Freezing one spin at a time: a lower bound for a 12-site piece of the triangular lattice in the Hubbard model

The sites, with one orbital each, lie on a triangular grid:

     1
   2   3       4   5
 6   7   8   9  10
  11  12

The 20 nearest-neighbour bonds are 1–2–3, 4–5, 6–7–8–9–10, 11–12, 1–3, 2–6, 2–7, 3–7, 3–8, 4–9, 4–10, 5–10, 6–11, 7–11, 7–12 and 8–12. The Hamiltonian is H = −t Σ hᵢⱼ + U Σ nᵢ↑nᵢ↓, where hᵢⱼ = Σσ (c†ᵢσ cⱼσ + h.c.) hops along a bond. Here t = 1 and U = 8, so energies are in units of t.

We bound E₀, the lowest energy of this finite lattice model with 12 electrons, from below using only 12×12 matrices.

Bounds are rounded outwards (lower ones down, upper ones up), unless marked “about”. Gaps and percentages come from the printed numbers.

The one-electron levels are −3.822, −2.617, −1.611, −1.149, −0.074, 0.364, 1 (twice), 1.170, 1.687, 1.852 and 2.201, so 12 free electrons close a shell below a gap of 0.636. Minimizing the one-body part and the interaction separately gives about −17.82. From above, the best determinant found, with Sᶻ = 1, gives −3.676 and a Lanczos vector of spin 0 over 853,776 determinants gives E₀ ≤ −4.722, a correlation energy of 1.046.

Every multiplet has a state with six electrons of each spin. Write H = H↑ + H↓, where H↑ has the up spins' one-body terms and half of the interaction. The down electrons don't move in H↑ (a Falicov–Kimball model), so its minimum is found by freezing them on six sites, raising those by 4, and filling the lowest six levels. H↓ has the same minimum. There are 924 patterns, in 672 symmetry classes, and all were bounded in interval arithmetic in 0.02 s. These are the lowest eight and the highest two. A bond is cut if just one of its ends holds a frozen electron.

frozen on | equivalent patterns | bonds cut | moving electrons there | energy ≥
{2, 4, 7, 8, 10, 11} | 1 | 15 | 0.65 | −3.5308
{3, 4, 6, 7, 10, 12} | 1 | 14 | 0.65 | −3.4137
{2, 3, 4, 7, 10, 12} | 1 | 13 | 0.68 | −3.3211
{2, 3, 4, 7, 10, 11} | 1 | 13 | 0.68 | −3.3124
{1, 4, 7, 8, 10, 11} | 1 | 15 | 0.61 | −3.3050
{1, 4, 6, 7, 8, 10} | 1 | 15 | 0.60 | −3.2700
{2, 4, 5, 7, 8, 11} | 2 | 14 | 0.61 | −3.2504
{2, 3, 4, 8, 10, 11} | 1 | 15 | 0.62 | −3.2447
{4, 5, 9, 10, 11, 12} | 1 | 5 | 0.67 | −1.3352
{4, 5, 8, 9, 10, 12} | 1 | 4 | 1.18 | −1.3145

With {2, 4, 7, 8, 10, 11} frozen, the filled levels are −2.104, −1.086, −0.850, −0.285, −0.025 and 0.818, and the next is 3.850. No pattern cuts more than its 15 bonds. Before rounding, the filled levels add up to the table's first energy, so E₀ ≥ 2×(−3.5308) = −7.0616. That closes 82% of the distance from −17.82 to the upper bound and leaves 224% of the correlation energy.

Nothing yet makes the frozen and the moving electrons share one density, as the two spins do at Sᶻ = 0 in any multiplet. Adding Σ wᵢ(nᵢ↑ − nᵢ↓) to H↑ and subtracting it from H↓ leaves H unchanged, and keeps the halves mirror images. A moving electron now pays wᵢ and a frozen one −wᵢ. The table gives mean densities per spin and site for the pattern above, each rounded on its own, and tuned values of w, with w₁ = 0.

equivalent sites | frozen | moving | trial state | w
1 | 0 | 0.97 | 0.50 | 0
2 | 1 | 0.10 | 0.50 | −0.13
3 | 0 | 0.87 | 0.50 | −0.13
4, 10 | 1 | 0.10 | 0.51 | −0.08
5 | 0 | 0.90 | 0.49 | −0.09
6 | 0 | 0.86 | 0.49 | −0.1
7 | 1 | 0.14 | 0.51 | −0.3
8 | 1 | 0.12 | 0.50 | −0.18
9 | 0 | 0.88 | 0.49 | 0.01
11 | 1 | 0.09 | 0.51 | −0.12
12 | 0 | 0.87 | 0.49 | −0.13

lowest patterns now | bonds cut | filled levels' sum ≥ | Σw over the pattern | energy ≥
{1, 4, 6, 7, 8, 10} | 15 | −3.8896 | −0.74 | −3.1496
{1, 4, 6, 7, 10, 12} | 14 | −3.8395 | −0.69 | −3.1495
{1, 4, 7, 8, 10, 11} | 15 | −3.9091 | −0.76 | −3.1491
{1, 3, 4, 6, 9, 12} | 14 | −3.5732 | −0.43 | −3.1432
{1, 4, 6, 7, 9, 12} | 14 | −3.7424 | −0.6 | −3.1424
{1, 2, 4, 8, 10, 11} | 15 | −3.7318 | −0.59 | −3.1418

So E₀ ≥ 2×(−3.1496) = −6.2992, and the gap shrinks by 33%, to 151% of the correlation energy. For other U and electron numbers N the same steps give:

U | N | a lowest pattern at w = 0 | bonds cut | E₀ ≥ | with tuned w | E₀ ≤ (determinant)
−4 | 12 | {1, 3, 5, 6, 9, 12} | 15 | −34.684 | −33.904 | −31.966
0.5 | 12 | {2, 3, 4, 7, 10, 11} | 13 | −16.674 | −16.298 | −16.228
2 | 12 | {2, 3, 4, 7, 10, 11} | 13 | −13.658 | −12.702 | −11.524
4 | 12 | {2, 4, 7, 8, 10, 11} | 15 | −10.684 | −9.640 | −6.919
16 | 12 | {2, 4, 7, 8, 10, 11} | 15 | −3.893 | −3.572 | −1.868
8 | 6 | {5, 6, 8} | 9 | −14.303 | −13.719 | −10.970
8 | 8 | {1, 5, 7, 9} | 13 | −13.885 | −13.300 | −9.894
8 | 10 | {1, 4, 7, 10, 11} | 13 | −11.130 | −10.880 | −7.638
8 | 14 | {2, 3, 4, 7, 8, 9, 10} | 9 | 4.772 | 5.533 | 8.879
8 | 16 | {1, 2, 3, 6, 7, 8, 11, 12} | 1 | 19.591 | 20.648 | 22.801
8 | 18 | {1, 2, 3, 6, 7, 8, 9, 11, 12} | 2 | 37.052 | 38.141 | 39.091